Spectral gap of a quantum graph with eleven vertices and 19 wires

The wires are BD, CF, DH, EH, GH of length 1; AB, AI, BC, DG, FK, HI of length 2; AD, AF, BE, CJ, EI, EJ, GJ, HJ of length 3. The Hamiltonian is −d²/dx², with ψ continuous and outgoing slopes that add up to zero at each vertex, so λ₁ = 0. Bound the gap λ₂. How far does it fall when a wire is cut at its midpoint?

Bounds are rounded outwards (lower ones down, upper ones up). Percentages and ratios come from the printed bounds.

Cutting FK disconnects the graph, so rearrangement compares it only with an interval of the same length 41 (Nicaise): λ₂ ≥ π²/1681 ≥ 0.00587.

From above, take ψ linear on each wire, with A = 2, B = 1, C = 5, D = −1, E = −3, F = 8, G = −3, H = −3, I = −2, J = −2, K = 11.

wire | ℓ | ∫ψ′² | ∫ψ | ∫ψ²
AB | 2 | 1/2 | 3 | 14/3
AD | 3 | 3 | 3/2 | 3
AF | 3 | 12 | 15 | 84
AI | 2 | 8 | 0 | 8/3
BC | 2 | 8 | 6 | 62/3
BD | 1 | 4 | 0 | 1/3
BE | 3 | 16/3 | −3 | 7
CF | 1 | 9 | 13/2 | 43
CJ | 3 | 49/3 | 9/2 | 19
DG | 2 | 2 | −4 | 26/3
DH | 1 | 4 | −2 | 13/3
EH | 1 | 0 | −3 | 9
EI | 3 | 1/3 | −15/2 | 19
EJ | 3 | 1/3 | −15/2 | 19
FK | 2 | 9/2 | 19 | 182
GH | 1 | 0 | −3 | 9
GJ | 3 | 1/3 | −15/2 | 19
HI | 2 | 1/2 | −5 | 38/3
HJ | 3 | 1/3 | −15/2 | 19
all | 41 | 157/2 | 11/2 | 486

With its mean removed, λ₂ ≤ (157/2)/(486 − (11/2)²/41) = 12874/79583 ≤ 0.1618.

On all such functions, ∫ψ′² − 0.15∫ψ² has the diagonal (1.167, 1.933, 1.533, 2.483, 1.5, 1.533, 1.533, 3.433, 0.9833, 0.7333, 0.4) and the off-diagonals −1.025 for ℓ = 1, −0.55 for ℓ = 2 and −0.4083 for ℓ = 3. Of its pivots 1.17, 1.67, 1.35, 1.34, 1.30, 0.147, 0.752, −15.0, 2.23, 0.956, 0.038, one is negative, so these functions' gap exceeds 0.15. The rest of a general ψ vanishes at the vertices, adds its energy without a cross term, and costs at least π²/9. By Cauchy–Schwarz, 1/λ₂ ≤ 1/0.15 + 9/π², so λ₂ ≥ 0.1319. Dividing the wires into equal elements, the same two arguments give:

length | nodes | lower | upper | width/upper | time
1 | 33 | 0.1493 | 0.1517 | 1.6% | 3 ms
1/2 | 74 | 0.14965 | 0.15023 | 0.39% | 6 ms
1/4 | 156 | 0.14972 | 0.14988 | 0.11% | 20 ms
1/8 | 320 | 0.149747 | 0.149784 | 0.025% | 70 ms

On a wire of length ℓ, a solution of energy k² is fixed by its end values, which allows an exact count. The number of levels below k² is Σ⌊kℓ/π⌋ plus the number of negative Gaussian pivots of the vertex matrix with diagonal Σ cot kℓ and off-diagonals −1/sin kℓ.

Here every kℓ is below π, so only the pivots count.

k | pivots, A to K | count
0.38698 | 2.92, 4.23, 3.43, 3.22, 3.16, −0.074, 13.6, 38.0, 4.95, 2.13, 7.9×10⁻⁶ | 1
0.38699 | 2.92, 4.23, 3.43, 3.22, 3.16, −0.075, 13.5, 38.0, 4.95, 2.13, −8.3×10⁻⁵ | 2

The count alone gives 0.1497535 ≤ λ₂ ≤ 0.1497613, and its lower bound is 26 times the first one.

A cut only removes a constraint, so it cannot raise λ₂. The same count is repeated for each wire that lies on a loop.

cut | trial ψ at its vertices | new λ₂ ≥ | new λ₂ ≤ | change of midpoint
CJ | 5, −2 | 0.089110 | 0.089111 | −40%
AF | 2, 8 | 0.092312 | 0.092314 | −38%
AI | 2, −2 | 0.11167 | 0.11168 | −25%
BC | 1, 5 | 0.10303 | 0.10304 | −31%
BE | 1, −3 | 0.13160 | 0.13161 | −12%
AD | 2, −1 | 0.13577 | 0.13578 | −9.3%
CF | 5, 8 | 0.070134 | 0.070135 | −53%
BD | 1, −1 | 0.12756 | 0.12757 | −15%
DG | −1, −3 | 0.14258 | 0.14259 | −4.8%
DH | −1, −3 | 0.13661 | 0.13662 | −8.8%
AB | 2, 1 | 0.14491 | 0.14492 | −3.2%
EI | −3, −2 | 0.14653 | 0.14654 | −2.2%
EJ | −3, −2 | 0.14820 | 0.14821 | −1.0%
GJ | −3, −2 | 0.14874 | 0.14875 | −0.68%
HI | −3, −2 | 0.14534 | 0.14535 | −2.9%
HJ | −3, −2 | 0.14943 | 0.14944 | −0.22%
EH | −3, −3 | 0.14929 | 0.14930 | −0.31%
GH | −3, −3 | 0.14925 | 0.14926 | −0.34%

Among these, the largest fall is 53%, for CF.